Band minimum with Rashba spin–orbit coupling, in a square lattice with plane group p4

A spin-½ particle in the infinite plane has H = p² + 0.6 p₁σy − 0.6 p₂σx + V, where p₁ and p₂ are the components of −i∇ along ∇x and across it (on the side of ∇y), and

V = 0.3 C₁ − 0.4 C₂ + 0.2 C₃
C₁ = cos x + cos y
C₂ = cos x cos y
C₃ = cos(2x − y) + cos(x + 2y)

Lengths are in units of a/2π and energies of (2πħ/a)²/2m, for a square of side a. Reciprocal vectors G = (h, j) have integer entries, and |G|² = h² + j². Bound its least energy E₁ over all Bloch vectors.

Bounds are rounded outwards (lower ones down, upper ones up), and squared distances are rounded up. Percentages come from the printed numbers.

Term by term, V ≥ v = −(0.3×2 + 0.4×1 + 0.2×2) = −1.4. First bound E₀, the least energy of p² + V, whose eigenfunction is positive and so fully symmetric.

function | t = p² | mean square
f₁ = 1 | 0 | 1
f₂ = cos x + cos y | 1 | 1
f₃ = cos x cos y | 2 | 1/4
f₄ = cos 2x + cos 2y | 4 | 1
f₅ = cos(2x + y) + cos(x − 2y) | 5 | 1
f₆ = cos(2x − y) + cos(x + 2y) | 5 | 1
f₇ = cos 2x cos 2y | 8 | 1/4
f₈ = cos(3x − y) + cos(x + 3y) | 10 | 1

C₁f₁ = f₂
C₂f₁ = f₃
C₃f₁ = f₆
Vf₁ = 0.3 f₂ − 0.4 f₃ + 0.2 f₆
C₁f₂ = f₁ + 2 f₃ + (1/2) f₄
C₂f₂ = (1/2) f₂ + (1/4) f₅ + (1/4) f₆
C₃f₂ = f₃ + (1/2) f₄ + f₇ + (1/2) f₈
Vf₂ = 0.3 f₁ − 0.2 f₂ + 0.8 f₃ + 0.25 f₄ − 0.1 f₅ − 0.1 f₆ + 0.2 f₇ + 0.1 f₈

Orthogonal to f₁ and f₂, p² + V ≥ t + v ≥ 2 − 1.4 = 0.6. So E = −0.25 is a lower bound if the Schur complement of p² + V − E on f₁ and f₂ is nonnegative. Each other function lowers that by at most the product of its couplings over t + v − E, which leaves [[a, b], [b, c]], with
a = 0.25 − 0.04/0.85 − 0.04/3.85 ≥ 0.1925
c = 1.05 − 0.16/0.85 − 0.0625/2.85 − 0.02/3.85 − 0.01/6.85 − 0.01/8.85 ≥ 0.832
|b| = |0.3 + 0.08/0.85 + 0.02/3.85| ≤ 0.3994
As a > 0 and ac ≥ b², E₀ ≥ −0.25. From above, f₁ + u f₂ has energy (0.6 u + 0.8 u²)/(1 + u²), and u = −0.33 gives E₀ ≤ −0.099. More functions give −0.1666 ≤ E₀ ≤ −0.1665.

Without V the least energy is min [p² − 0.6 |p|] = −0.09, so E₁ ≥ −1.490. Multiplying the minimizing spinor plane wave by that eigenfunction gives E₁ ≤ E₀ − 0.09 ≤ −0.256. Completing squares, H = (p₁ + 0.3σy)² + (p₂ − 0.3σx)² − 0.18 + V. A gauge field, even a matrix one, can't bring the kinetic energy below that of the spinor's modulus, so this diamagnetic inequality gives E₁ ≥ E₀ − 0.18 ≥ −0.347. Or give a share s of p² to the spin terms and the rest to V, and add the two parts' least energies. These rows include the best of s = 0.1, 0.2, …, 0.9:

s | spin part ≥ | lattice part ≥ | E₁ ≥
0.2 | −0.450 | −0.219 | −0.669
0.4 | −0.225 | −0.303 | −0.528
0.6 | −0.150 | −0.441 | −0.591

V's symmetries, with the spin turned to match, and time reversal leave 1/4 of the zone, a triangle with corners Γ = (0, 0), M = (1/2, 1/2) and M′ = (1/2, −1/2). Keep 138 spinor waves, and use H ≥ p² − 0.6 |p| − 1.4 on the rest, with |p| ≥ |G| − max |k|, in a Schur complement at energy 0.5, to get a lower matrix. Cut the domain into cells, and let μ be the lower matrix's least eigenvalue at k, which is at most the lowest band there. For any point c, μ − |k − c|² is concave in k, so its least value at the corners bounds the whole cell. With rounded entries, eight triangles give E₁ ≥ −0.312:

corners | μ there | c | squared distance to c | least difference
Γ, (1/4, 0), (1/4, −1/4) | −0.242, −0.286, −0.293 | (0.21, −0.14) | 0.064, 0.022, 0.014 | −0.308
Γ, (1/4, 1/4), (1/4, 0) | −0.242, −0.293, −0.286 | (0.21, 0.14) | 0.064, 0.014, 0.022 | −0.308
(1/4, −1/4), (1/2, −1/4), M′ | −0.293, −0.280, −0.249 | (0.35, −0.31) | 0.014, 0.027, 0.059 | −0.308
(1/4, −1/4), (1/2, 0), (1/2, −1/4) | −0.293, −0.262, −0.280 | (0.35, −0.16) | 0.019, 0.049, 0.031 | −0.312
(1/4, 0), (1/4, 1/4), (1/2, 0) | −0.286, −0.293, −0.262 | (0.33, 0.14) | 0.026, 0.019, 0.049 | −0.312
(1/4, 0), (1/2, 0), (1/4, −1/4) | −0.286, −0.262, −0.293 | (0.33, −0.14) | 0.026, 0.049, 0.019 | −0.312
(1/4, 1/4), (1/2, 1/4), (1/2, 0) | −0.293, −0.280, −0.262 | (0.35, 0.16) | 0.019, 0.031, 0.049 | −0.312
(1/4, 1/4), M, (1/2, 1/4) | −0.293, −0.249, −0.280 | (0.35, 0.31) | 0.014, 0.059, 0.027 | −0.308

Ritz's value at about (0.242, −0.240), found by the bisection below, gives E₁ ≤ −0.292920. The slack is the distance to the best upper bound, as a share of E₀ − E₁ ≈ 0.126. Now bisect the worst cell repeatedly, each half keeping its parent's bound if that is better. Here the corner values and distances aren't rounded.

method | E₁ ≥ | slack | time
diamagnetic | −0.347 | 43% | –
sharing, s = 0.4 | −0.528 | 187% | –
one triangle | −0.499 | 164% | 20 ms
eight triangles | −0.311 | 14% | 0.2 s
30 triangles | −0.2953 | 1.9% | 0.8 s
120 triangles | −0.292922 | 0.0016% | 3.0 s

So −0.292922 ≤ E₁ ≤ −0.292920. At Γ the band is at least −0.242, so the minimum isn't there. The spin terms gain between 1.40 and 1.41 times what they do without V. At other couplings:

spin–orbit terms times | E₀ − E₁ | without V | a near-best k
0.5 | [0.030, 0.031] | 0.023 | (0.11, 0.11)
1 | [0.126, 0.127] | 0.090 | (0.24, −0.24)
1.5 | [0.294, 0.295] | 0.203 | (0.41, −0.38)